3-state Potts model on the three-layer fcc(100) film, with J₁, J₁′, J₁″, J₂ and J₂′

The infinite three-layer fcc(100) film consists of the integer points (x, y, z) with x + y + z even and z = 0, 2 (type A) or 1 (type B), with metric R² = x² + y² + z². Each site has one of 3 colours s, and H = Σ J δ(sᵢ, sⱼ), counting each pair once, with couplings labelled by symmetry class.

class | R² | example | pairs per site
1 | 2 | (0,0,0) to (1,0,1), A–B | 8/3
1′ | 2 | (0,0,0) to (1,1,0), A–A | 4/3
1″ | 2 | (1,0,1) to (0,1,1), B–B | 2/3
2 | 4 | (0,0,0) to (2,0,0), A–A, Δz = 0 | 4/3
2′ | 4 | (−1,0,1) to (1,0,1), B–B | 2/3

Bound the ground-state energy per site, E₀, for (J₁, J₁′, J₁″, J₂, J₂′) = (3, 3, 3, −1, 1), (10, 8, 8, 7, −3) and (3, 3, 3, 1, 1).

With spatial averages P = ⟨δ(sᵢ, sⱼ)⟩, the energy per site is E = (8/3)J₁P₁ + (4/3)J₁′P₁′ + (2/3)J₁″P₁″ + (4/3)J₂P₂ + (2/3)J₂′P₂′. An inequality that holds in every state of a small cluster can be averaged over all the cluster's symmetry images. That makes it a linear constraint on these moments in any configuration, periodic or not. Below, a, b, c, … are the values on a cluster's sites, in order, and brackets give the classes of their pairs. Each step adds a constraint that the last optimum violates, and minimizes E again. The steps were picked from a wider search, with the final certificate known.

For (3, 3, 3, −1, 1), E = 8P₁ + 4P₁′ + 2P₁″ − (4/3)P₂ + (2/3)P₂′. Term by term, E ≥ −4/3 at the moments (P₁, P₁′, P₁″, P₂, P₂′) = (0, 0, 0, 1, 0).
On the regular tetrahedron a (0,0,0), b (1,1,0), c (1,0,1), d (0,1,1) [ac, ad, bc, bd in class 1; ab in 1′; cd in 1″], unit weights give ⟨Σ N²⟩ = 4 + 8P₁ + 2P₁′ + 2P₁″ ≥ 4+1+1, or L₁ = −1 + 4P₁ + P₁′ + P₁″ ≥ 0. Here N is the total weight of the sites of one colour, and 3 integers with a given sum have the least Σ N² when as equal as possible. It was −1 at the last optimum; now linear programming gives E ≥ 2/3 at (0, 0, 1, 1, 0).
On the 5-site cluster a (0,0,0), b (1,1,0), c (0,2,0), d (−1,0,1), e (1,0,1) [ad, ae, be in 1; ab, bc in 1′; ac in 2; de in 2′; bd, cd, ce in a further class 3, with R² = 6], weights 2, 2, −1, 1, 1 give ⟨Σ N²⟩ = 11 + 12P₁ + 4P₁′ − 4P₂ + 2P₂′ ≥ 4+4+1, or L₂ = 1 + 6P₁ + 2P₁′ − 2P₂ + P₂′ ≥ 0. It was −1, but (1/6, 0, 1/3, 1, 0) still reaches 2/3.
On a (0,0,0), b (2,0,0), c (1,1,0), d (1,0,1), e (0,1,1), f (1,2,1) [ad, ae, bd, cd, ce, cf in 1; ac, bc in 1′; de, ef in 1″; ab in 2; df in 2′; af, be, bf in 3], weights 2, −1, 1, 1, 1, 1 give ⟨Σ N²⟩ = 9 + 12P₁ + 2P₁′ + 4P₁″ − 4P₂ + 2P₂′ ≥ 4+4+1, or L₃ = 6P₁ + P₁′ + 2P₁″ − 2P₂ + P₂′ ≥ 0. It was −1/3; now E ≥ 5/6 at (1/8, 0, 1/2, 1, 1/4).
On a (1,−1,0), b (0,0,0), c (2,0,0), d (1,1,0), e (0,−1,1), f (1,0,1), g (0,1,1) [ae, af, be, bf, bg, cf, df, dg in 1; ab, ac, bd, cd in 1′; ef, fg in 1″; ad, bc in 2; eg in 2′; ag, ce, cg, de in 3], weights 1, 3, −1, 1, 1, 1, 1 give ⟨Σ N²⟩ = 15 + 24P₁ + 8P₁′ + 4P₁″ − 4P₂ + 2P₂′ ≥ 9+4+4, or L₄ = −1 + 12P₁ + 4P₁′ + 2P₁″ − 2P₂ + P₂′ ≥ 0. It was −1/4; now E ≥ 8/9 at (1/6, 0, 1/3, 1, 1/3).
On (0,0,0), (2,0,0), (0,1,1) [ac in 1; ab in 2; bc in 3], weights 1, −1, 1 give ⟨Σ N²⟩ = 3 + 2P₁ − 2P₂ − 2P₃ ≥ 1, or 1 + P₁ − P₂ − P₃ ≥ 0. On a (0,0,0), b (2,0,0), c (1,1,0), d (1,0,1), e (0,1,1), f (2,1,1), g (1,2,1) [ad, ae, bd, bf, cd, ce, cf, cg in 1; ac, bc in 1′; de, df, eg, fg in 1″; ab in 2; dg, ef in 2′; af, ag, be, bg in 3], weights 1, 1, 2, 1, 1, 1, 1 give ⟨Σ N²⟩ = 10 + 24P₁ + 8P₁′ + 8P₁″ + 2P₂ + 4P₂′ + 8P₃ ≥ 9+9+4, or −6 + 12P₁ + 4P₁′ + 4P₁″ + P₂ + 2P₂′ + 4P₃ ≥ 0. Adding these two with weights 4 and 1 cancels P₃ and leaves L₅ = −2 + 16P₁ + 4P₁′ + 4P₁″ − 3P₂ + 2P₂′ ≥ 0. It was −1/3; now E ≥ 1 at (1/8, 0, 1/2, 1, 1/2).
The certificate is E − 1 = (2/3)L₁ + (1/3)L₅ + 2P₁′ + (1/3)(1 − P₂), in which no term is negative. From above, a search of periodic cells suggests colour 1 at (1,0,1), (1,2,1), (0,3,1); colour 2 at (0,0,0), (0,2,0), (0,0,2), (0,2,2); otherwise colour 3, with periods (2,2,0), (2,−2,0) (12-site cell). Per cell 4 of 32, 0 of 16, 4 of 8, 16 of 16 and 4 of 8 pairs are alike, which matches the optimum, so E₀ = 1.
Relative to the ordering energy (a uniformly random configuration’s energy minus this one’s), 40/9 − 1 = 31/9, the gap went 68%, 9.7%, 9.7%, 4.8%, 3.2%, 0, and dropping one constraint reopens it to 9.7% (L₁) or 3.2% (L₅). For general couplings the multipliers are (2J₁″ − 4J₂′)/3 on L₁, (2J₁ − 2J₁″)/3 on L₄, (J₁″ + J₂′ − J₁)/3 on L₅, (4J₁′ + 2J₁″ − 4J₁)/3 on P₁′ and (J₁″ − J₁ − 4J₂ − 3J₂′)/3 on (1 − P₂). Varying J₂′ alone, the proof holds for 0 ≤ J₂′ ≤ 4/3. Below 0 the structure is beaten by colour 1 where 2x + z ≡ 0 mod 4; colour 2 for 1, 3; otherwise colour 3 (6-site cell), with moments (0, 0, 1, 1, 1).

For (10, 8, 8, 7, −3), E = (80/3)P₁ + (32/3)P₁′ + (16/3)P₁″ + (28/3)P₂ − 2P₂′. With L₁ to L₅, E ≥ 10/3 at (0, 0, 1, 0, 1).
On the tetrahedron a (0,0,0), b (2,0,0), c (1,1,0), d (1,0,1) [ad, bd, cd in 1; ac, bc in 1′; ab in 2], unit weights give ⟨Σ N²⟩ = 4 + 6P₁ + 4P₁′ + 2P₂ ≥ 4+1+1, or L₆ = −1 + 3P₁ + 2P₁′ + P₂ ≥ 0. It was −1; now E ≥ 82/15 at (1/5, 1/5, 0, 0, 1).
On the square a (1,−1,0), b (0,0,0), c (2,0,0), d (1,1,0) [ab, ac, bd, cd in 1′; ad, bc in 2], unit weights give ⟨Σ N²⟩ = 4 + 8P₁′ + 4P₂ ≥ 4+1+1, or L₇ = −1 + 4P₁′ + 2P₂ ≥ 0. It was −1/5; now E ≥ 50/9 at (1/6, 1/4, 1/12, 0, 1).
On a (1,−1,0), b (0,0,0), c (2,0,0), d (1,1,0), e (1,0,1) [ae, be, ce, de in 1; ab, ac, bd, cd in 1′; ad, bc in 2], unit weights give ⟨Σ N²⟩ = 5 + 8P₁ + 8P₁′ + 4P₂ ≥ 4+4+1, or L₈ = −1 + 2P₁ + 2P₁′ + P₂ ≥ 0. It was −1/6; now E ≥ 6 at (0, 1/2, 1/2, 0, 1).
On a (0,0,0), b (2,0,0), c (1,0,1), d (0,1,1), e (2,1,1) [ac, ad, bc, be in 1; cd, ce in 1″; ab in 2; de in 2′; ae, bd in 3], weights 1, 2, 1, −1, 2 give ⟨Σ N²⟩ = 11 + 12P₁ + 2P₁″ + 4P₂ − 4P₂′ ≥ 4+4+1, or L₉ = 1 + 6P₁ + P₁″ + 2P₂ − 2P₂′ ≥ 0. It was −1/2, but (1/6, 1/3, 0, 0, 1) still reaches 6.
On a (0,0,0), b (2,0,0), c (1,1,0), d (0,−1,1), e (1,0,1), f (0,1,1) [ad, ae, af, be, ce, cf in 1; ac, bc in 1′; de, ef in 1″; ab in 2; df in 2′; bd, bf, cd in 3], weights 1, 1, 1, −1, 1, 2 give ⟨Σ N²⟩ = 9 + 12P₁ + 4P₁′ + 2P₁″ + 2P₂ − 4P₂′ ≥ 4+4+1, or L₁₀ = 6P₁ + 2P₁′ + P₁″ + P₂ − 2P₂′ ≥ 0. It was −1/3; now E ≥ 19/3 at (1/6, 1/3, 0, 0, 5/6).
On the tetrahedron a (0,0,0), b (2,0,0), c (1,0,1), d (1,2,1) [ac, bc in 1; ab in 2; cd in 2′; ad, bd in 3], weights 1, 1, 1, −1 give ⟨Σ N²⟩ = 4 + 4P₁ + 2P₂ − 2P₂′ − 4P₃ ≥ 1+1, or 1 + 2P₁ + P₂ − P₂′ − 2P₃ ≥ 0. On the sites of L₄, weights 1, 1, 1, 1, 1, 2, 1 give ⟨Σ N²⟩ = 10 + 24P₁ + 8P₁′ + 8P₁″ + 4P₂ + 2P₂′ + 8P₃ ≥ 9+9+4, or −6 + 12P₁ + 4P₁′ + 4P₁″ + 2P₂ + P₂′ + 4P₃ ≥ 0. Adding these two with weights 2 and 1 cancels P₃ and leaves L₁₁ = −4 + 16P₁ + 4P₁′ + 4P₁″ + 4P₂ − P₂′ ≥ 0. It was −5/6; now E ≥ 22/3 at (1/4, 1/4, 0, 0, 1).
The certificate is E − 22/3 = (8/3)L₈ + (4/3)L₁₁ + (4/3)P₂ + (2/3)(1 − P₂′). Take colour 1 at (0,0,0), (0,1,1), (0,3,1), (1,1,2); colour 2 at (0,2,0), (1,3,0), (0,0,2), (1,3,2); otherwise colour 3, with periods (2,2,0), (2,−2,0) (12-site cell). Per cell 8 of 32, 4 of 16, 0 of 8, 0 of 16 and 8 of 8 pairs are alike, which matches the optimum, so E₀ = 22/3.
Relative to the ordering energy, 50/3 − 22/3 = 28/3, the gap went 43%, 20%, 19%, 14%, 14%, 11%, 0, and dropping one constraint reopens it to 4.1% (L₈) or 11% (L₁₁). The simpler choice of colour 1 where x − y ≡ 0 mod 3; colour 2 for 2; otherwise colour 3 (9-site cell) has moments (0, 1/2, 1/2, 0, 0), so the certificate's nonzero term is 1 − P₂′ = 1, and it lies (2/3)·1 = 2/3 above the lower bound.

For (3, 3, 3, 1, 1), E = 8P₁ + 4P₁′ + 2P₁″ + (4/3)P₂ + (2/3)P₂′. With L₁ to L₁₁, E ≥ 8/3 at (1/6, 1/3, 0, 0, 0).
On the square a (0,−1,1), b (−1,0,1), c (1,0,1), d (0,1,1) [ab, ac, bd, cd in 1″; ad, bc in 2′], unit weights give ⟨Σ N²⟩ = 4 + 8P₁″ + 4P₂′ ≥ 4+1+1, or L₁₂ = −1 + 4P₁″ + 2P₂′ ≥ 0. It was −1; now E ≥ 17/6 at (1/12, 5/12, 1/4, 0, 0).
On a (0,0,0), b (0,−1,1), c (−1,0,1), d (1,0,1), e (0,1,1) [ab, ac, ad, ae in 1; bc, bd, ce, de in 1″; be, cd in 2′], unit weights give ⟨Σ N²⟩ = 5 + 8P₁ + 8P₁″ + 4P₂′ ≥ 4+4+1, or L₁₃ = −1 + 2P₁ + 2P₁″ + P₂′ ≥ 0. It was −1/3; now E ≥ 26/9 at (1/6, 0, 1/3, 2/3, 0).
On a (1,−1,0), b (0,0,0), c (2,0,0), d (1,1,0), e (0,−1,1), f (1,0,1), g (0,1,1), with [ab] for δ(a, b), add these lines, whose means follow the arrows:
  2[bf] + [ae] + [af] + [be] + [bg] + [cf] + [df] + [dg] → 9P₁
  [ab] + [ac] + [bd] + [cd] → 4P₁′
  [ef] + [fg] → 2P₁″
  [bc] → P₂
  [eg] → P₂′
Over 3⁷ states the least sum is 3, so L₁₄ = −3 + 9P₁ + 4P₁′ + 2P₁″ + P₂ + P₂′ ≥ 0. It was −1/6; now E ≥ 44/15 at (1/5, 0, 1/5, 3/5, 1/5).
On a cluster of 12 sites, optimized weights (not listed), checked on all 3¹² states, give L₁₅ = −26 + 70P₁ + 32P₁′ + 29P₁″ + 4P₂ + 16P₂′ ≥ 0. It was −3/5; now E ≥ 50/17 at (3/17, 1/17, 4/17, 9/17, 3/17).
The certificate is E − 50/17 = (12/17)L₁ + (172/153)L₈ + (46/153)L₁₃ + (8/51)L₁₄ + (2/153)L₁₅. Take colour 1 where x − y ≡ 0 mod 3; colour 2 for 2; otherwise colour 3 (9-site cell). Per cell 0 of 24, 6 of 12, 3 of 6, 0 of 12 and 0 of 6 pairs are alike, and the moments are (0, 1/2, 1/2, 0, 0), so 50/17 ≤ E₀ ≤ 3. The gap, (2/153)·(9/2) = 1/17, comes from L₁₅ = 9/2. The search did not close it.
Relative to the ordering energy, 16/3 − 3 = 7/3, the gap went 14%, 7.1%, 4.8%, 2.9%, 2.5%, and dropping one constraint widens it to 10% (L₁), 9.5% (L₈), 5.6% (L₁₃), 3.3% (L₁₄) or 2.9% (L₁₅). The simpler choice of colour 1 where 2x + z ≡ 0 mod 4; colour 2 for 1, 3; otherwise colour 3 (6-site cell) has moments (0, 0, 1, 1, 1), so the certificate's nonzero terms are L₁₃ = 2, L₁₄ = 1 and L₁₅ = 23, and it lies (46/153)·2 + (8/51)·1 + (2/153)·23 = 18/17 above the lower bound.

The searches whose results were kept took 1 s.